A sum of squares for two coupled anharmonic coordinates

(a) A particle in two dimensions has H = −∇² + V with V = 2x⁴ + x²y²/2 − 2x²y + y²/4 (ħ²/2m = 1). E₀ is its lowest energy. Enclose E₀ between a sum of squares and a Gaussian.
(b) As in (a), with V = 2x⁴ + x²y² − 2x²y + y²/4.
(c) As in (a), with V = 2x⁴ + 2x²y² − 2x²y + y²/4.

Bounds are rounded outwards (lower ones down, upper ones up). Gaps and percentages come from the rounded numbers as printed.

(a) For any real vector field W, H = ΣAᵢ†Aᵢ + U with Aᵢ = ∂ᵢ + Wᵢ and U = V + div W − |W|². So E₀ ≥ min U.

W = (x/2, y/2) has div W = 1 and |W|² = x²/4 + y²/4, so
  U = 2x⁴ + x²y²/2 − 2x²y − x²/4 + 1
    = 2(x² − 9/16)² + (1/2)(xy − 2x)² + 47/128
and E₀ ≥ 47/128 > 0.36.

W = (2x/3, y/3) has div W = 1 and |W|² = 4x²/9 + y²/9, so
  U = 2x⁴ + x²y²/2 − 2x²y − 4x²/9 + 5y²/36 + 1
    = 2(x² − y/6 − 13/36)² + (1/2)(xy − 4x/3)² + x²/9 + (1/12)(y − 13/9)² + 1099/1944
and E₀ ≥ 1099/1944 > 0.56.

W = (x, 2y/5 − 2/5) has div W = 7/5 and |W|² = x² + 4y²/25 − 8y/25 + 4/25, so
  U = 2x⁴ + x²y²/2 − 2x²y − x² + 9y²/100 + 8y/25 + 31/25
    = 2(x² − y/5 − 9/20)² + (1/2)(xy − 6x/5)² + 2x²/25 + (1/100)(y − 2)² + 159/200
and E₀ ≥ 159/200 > 0.79.

W = (x, y/2 − x²) has div W = 3/2 and |W|² = x⁴ − x²y + x² + y²/4, so
  U = x⁴ + x²y²/2 − x²y − x² + 3/2
    = (x² − 3/4)² + (1/2)(xy − x)² + 15/16
and E₀ ≥ 15/16 > 0.93.

Upper bound. Let ψ² be Gaussian with variances (α, β) and mean (0, y₀), so that its kinetic energy is 1/(4α) + 1/(4β). Here ⟨V⟩ = 6α² + y₀²α/2 + αβ/2 − 2y₀α + y₀²/4 + β/4. With α = 1/3, β = 2/3 and y₀ = 2/3, E₀ ≤ (3/4 + 3/8) + (2/3 + 5/27 − 4/9 + 5/18) = 391/216 < 1.82.

So 0.93 ≤ E₀ ≤ 1.82, a gap of 51% of the zero-point energy (1.76). Numerically (uncertified) E₀ ≈ 1.716. On the same scale the lower bounds 0.36, 0.56, 0.79 and 0.93 miss it by 77%, 66%, 53% and 45%, and the upper by 5.9%.

(b) W = (x/2, y/2) has div W = 1 and |W|² = x²/4 + y²/4, so
  U = 2x⁴ + x²y² − 2x²y − x²/4 + 1
    = 2(x² − 5/16)² + (xy − x)² + 103/128
and E₀ ≥ 103/128 > 0.80.

W = (x, y/2) has div W = 3/2 and |W|² = x² + y²/4, so
  U = 2x⁴ + x²y² − 2x²y − x² + 3/2
    = 2(x² − 1/2)² + (xy − x)² + 1
and E₀ ≥ 1.

W = (x, y/2 − x²/2) has div W = 3/2 and |W|² = x⁴/4 − x²y/2 + x² + y²/4, so
  U = 7x⁴/4 + x²y² − 3x²y/2 − x² + 3/2
    = (7/4)(x² − 10/21)² + (xy − 3x/4)² + 5x²/48 + 139/126
and E₀ ≥ 139/126 > 1.10.

Upper bound. Here ⟨V⟩ = 6α² + y₀²α + αβ − 2y₀α + y₀²/4 + β/4. With α = 1/4, β = 3/4 and y₀ = 1/2, E₀ ≤ (1 + 1/3) + (3/8 + 1/4 − 1/4 + 1/4) = 47/24 < 1.96.

So 1.10 ≤ E₀ ≤ 1.96, a gap of 45% of the zero-point energy (1.91). Numerically (uncertified) E₀ ≈ 1.897. On the same scale the lower bounds 0.80, 1.00 and 1.10 miss it by 57%, 47% and 42%, and the upper by 3.3%.

(c) W = (x/2, y/2) has div W = 1 and |W|² = x²/4 + y²/4, so
  U = 2x⁴ + 2x²y² − 2x²y − x²/4 + 1
    = 2(x² − 3/16)² + 2(xy − x/2)² + 119/128
and E₀ ≥ 119/128 > 0.92.

W = (x, y/2) has div W = 3/2 and |W|² = x² + y²/4, so
  U = 2x⁴ + 2x²y² − 2x²y − x² + 3/2
    = 2(x² − 3/8)² + 2(xy − x/2)² + 39/32
and E₀ ≥ 39/32 > 1.21.

Upper bound. Here ⟨V⟩ = 6α² + 2y₀²α + 2αβ − 2y₀α + y₀²/4 + β/4. With α = 1/4, β = 1/2 and y₀ = 1/2, E₀ ≤ (1 + 1/2) + (3/8 + 3/8 − 1/4 + 3/16) = 35/16 < 2.19.

So 1.21 ≤ E₀ ≤ 2.19, a gap of 46% of the zero-point energy (2.11). Numerically (uncertified) E₀ ≈ 2.112. On the same scale the lower bounds 0.92 and 1.21 miss it by 56% and 43%, and the upper by 3.7%.